Order of two Bloch levels at k = (0, 0, 1) in a face-centred orthorhombic lattice with space group Fmmm

A particle in the infinite continuum has H = −∇² + V, with

V = −1.5 C₁
C₁ = cos x cos y cos z

The coordinates are the phases bᵢ·r of the conventional cell's reciprocal basis, so ∇² = ∂x² + 0.75∂y² + 1.25∂z², with energies in units of ħ²b₁²/2m. Reciprocal vectors G = (h, j, l) have integer entries that are all even or all odd, and |G|² = h² + 0.75j² + 1.25l².

At Bloch vector k = (0, 0, 1), sector A is even under (x, y, z) → (−x, y, z) and (x, −y, z), and odd under (x, y, −z). Sector B is even under (−x, y, z), (x, −y, −z) and (−x, y, −z). Bound their lowest levels, E_A and E_B, and Δ = E_B − E_A.

Bounds are rounded outwards (lower ones down, upper ones up). Percentages and bounds on Δ come from the printed numbers.

Term by term, V ≥ v = −(1.5×1) = −1.5.

Sector A has symmetrized waves of kinetic energy 1.25, 4.25, 5.25, …, of which nine are needed.

function | kinetic energy t | mean square
f₁ = sin z | 1.25 | 1/2
f₂ = cos 2y sin z | 4.25 | 1/4
f₃ = cos 2x sin z | 5.25 | 1/4
f₄ = cos x cos y sin 2z | 6.75 | 1/8
f₅ = cos 2x cos 2y sin z | 8.25 | 1/8
f₆ = sin 3z | 11.25 | 1/2
f₇ = cos 2y sin 3z | 14.25 | 1/4
f₈ = cos 2x sin 3z | 15.25 | 1/4
f₉ = cos 2x cos 2y sin 3z | 18.25 | 1/8

C₁f₁ = (1/2) f₄
Vf₁ = −0.75 f₄
C₁f₄ = (1/8) f₁ + (1/8) f₂ + (1/8) f₃ + (1/8) f₅ + (1/8) f₆ + (1/8) f₇ + (1/8) f₈ + (1/8) f₉
Vf₄ = −0.1875 f₁ − 0.1875 f₂ − 0.1875 f₃ − 0.1875 f₅ − 0.1875 f₆ − 0.1875 f₇ − 0.1875 f₈ − 0.1875 f₉

So f₁ has energy θ = 1.25, and squared couplings (after normalization) w₄ = 0.75²/4 = 0.140625. Orthogonal to f₁ and f₄, H ≥ t + v ≥ 4.25 − 1.5 = 2.75. So E = 1.224 is a lower bound if the Schur complement of H − E on f₁ and f₄ is nonnegative. Each other function lowers that by at most the product of its couplings over t + v − E, which leaves 1/2 × [[a, b], [b, c]], with
a = 0.026
c = 1.3815 − (9/512)/1.526 − (9/512)/2.526 − (9/1024)/5.526 − (9/256)/8.526 − (9/512)/11.526 − (9/512)/12.526 − (9/1024)/15.526 ≥ 1.35381
b = −0.1875
As a > 0 and ac ≥ b², E_A ≥ 1.224. From above, f₁ + u f₄ has energy (1.25 − 0.375 u + 1.6875 u²)/(1 + 0.25 u²), and u = 0.14 gives E_A ≤ 1.2246.

Sector B starts at t = 1.25, 1.75, 4.25, …, of which six are needed.

function | t | mean square
g₁ = cos z | 1.25 | 1/2
g₂ = cos x cos y | 1.75 | 1/4
g₃ = cos 2y cos z | 4.25 | 1/4
g₄ = cos 2x cos z | 5.25 | 1/4
g₅ = cos x cos y cos 2z | 6.75 | 1/8
g₆ = cos 2x cos 2y cos z | 8.25 | 1/8

C₁g₁ = (1/2) g₂ + (1/2) g₅
Vg₁ = −0.75 g₂ − 0.75 g₅
C₁g₂ = (1/4) g₁ + (1/4) g₃ + (1/4) g₄ + (1/4) g₆
Vg₂ = −0.375 g₁ − 0.375 g₃ − 0.375 g₄ − 0.375 g₆

Here θ = 1.25, and w₂ = 0.75²/2 = 0.28125 and w₅ = 0.75²/4 = 0.140625. Keeping g₁ and g₂, with E = 0.84 below 4.25 − 1.5:
a = 0.41 − 0.140625/4.41 ≥ 0.378
c = 0.455 − 0.0703125/1.91 − 0.0703125/2.91 − (9/256)/5.91 ≥ 0.388
b = −0.375
As a > 0 and ac ≥ b², E_B ≥ 0.84. From above, g₁ + u g₂ has energy (1.25 − 0.75 u + 0.875 u²)/(1 + 0.5 u²), and u = 0.9 gives E_B ≤ 0.92.

So far −0.3846 ≤ Δ ≤ −0.304, which already puts B lower. Now let P project on a sector's n functions of least kinetic energy, listed above or not. Ritz's upper bound ignores the rest. Schur's lower bound keeps the couplings to them, but lowers V to −1.5 among them. Aronszajn's lowers W = V + 1.5 ≥ 0 to WP(PWP)⁻¹PW, and also bounds the second level, which Temple's inequality needs.

sector | n | Ritz (upper) | Schur | Aronszajn | Temple | (upper − best lower)/splitting | time
A | 1 | 1.250 | 1.215 | 1.215 | 1.156 | 9.8% | 4 ms
A | 3 | 1.250 | 1.214 | 1.216 | 1.202 | 9.5% | 4 ms
A | 7 | 1.224273 | 1.224206 | 1.224207 | 1.223994 | 0.019% | 4 ms
A | 16 | 1.22421333 | 1.22421313 | 1.22421313 | 1.22421204 | 5.6×10⁻⁵% | 5 ms
B | 1 | 1.25 | 0.01 | 0.17 | −0.66 | 303% | 4 ms
B | 3 | 0.902 | 0.858 | 0.860 | 0.740 | 12% | 4 ms
B | 7 | 0.86823 | 0.86796 | 0.86798 | 0.86599 | 0.070% | 5 ms
B | 17 | 0.8680114 | 0.8680017 | 0.8680018 | 0.8678733 | 0.0027% | 5 ms
B | 38 | 0.86800246 | 0.86800245 | 0.86800245 | 0.86800243 | 2.8×10⁻⁶% | 6 ms

Hence −0.35621088 ≤ Δ ≤ −0.35621067, and B is lower. Among all the levels at this k (uncertified), E_A is band 2 and E_B is band 1.

First-order perturbation theory gives Δ = 0, missing the splitting. Second order gives 1.25 − 0.140625/5.5 ≈ 1.22443 for A, which is provably too high, by about 0.061% of |Δ|. For B it gives 1.25 − 0.28125/0.5 − 0.140625/5.5 ≈ 0.66193, which is provably too low, by about 58% of |Δ|.

Against E_B ≈ 0.8680025, at n = 7 the Ritz value, 0.8682298, is 0.0002273 too high and the Schur bound, 0.8679697, is 0.0000328 too low. The omitted part of the state has mean kinetic energy 12 and mean potential −0.2 (uncertified), where the bound assumes −1.5. Giving every omitted function the least of their kinetic energies, 9.75, makes the Schur bound 0.8678835, which multiplies its error by 3.6.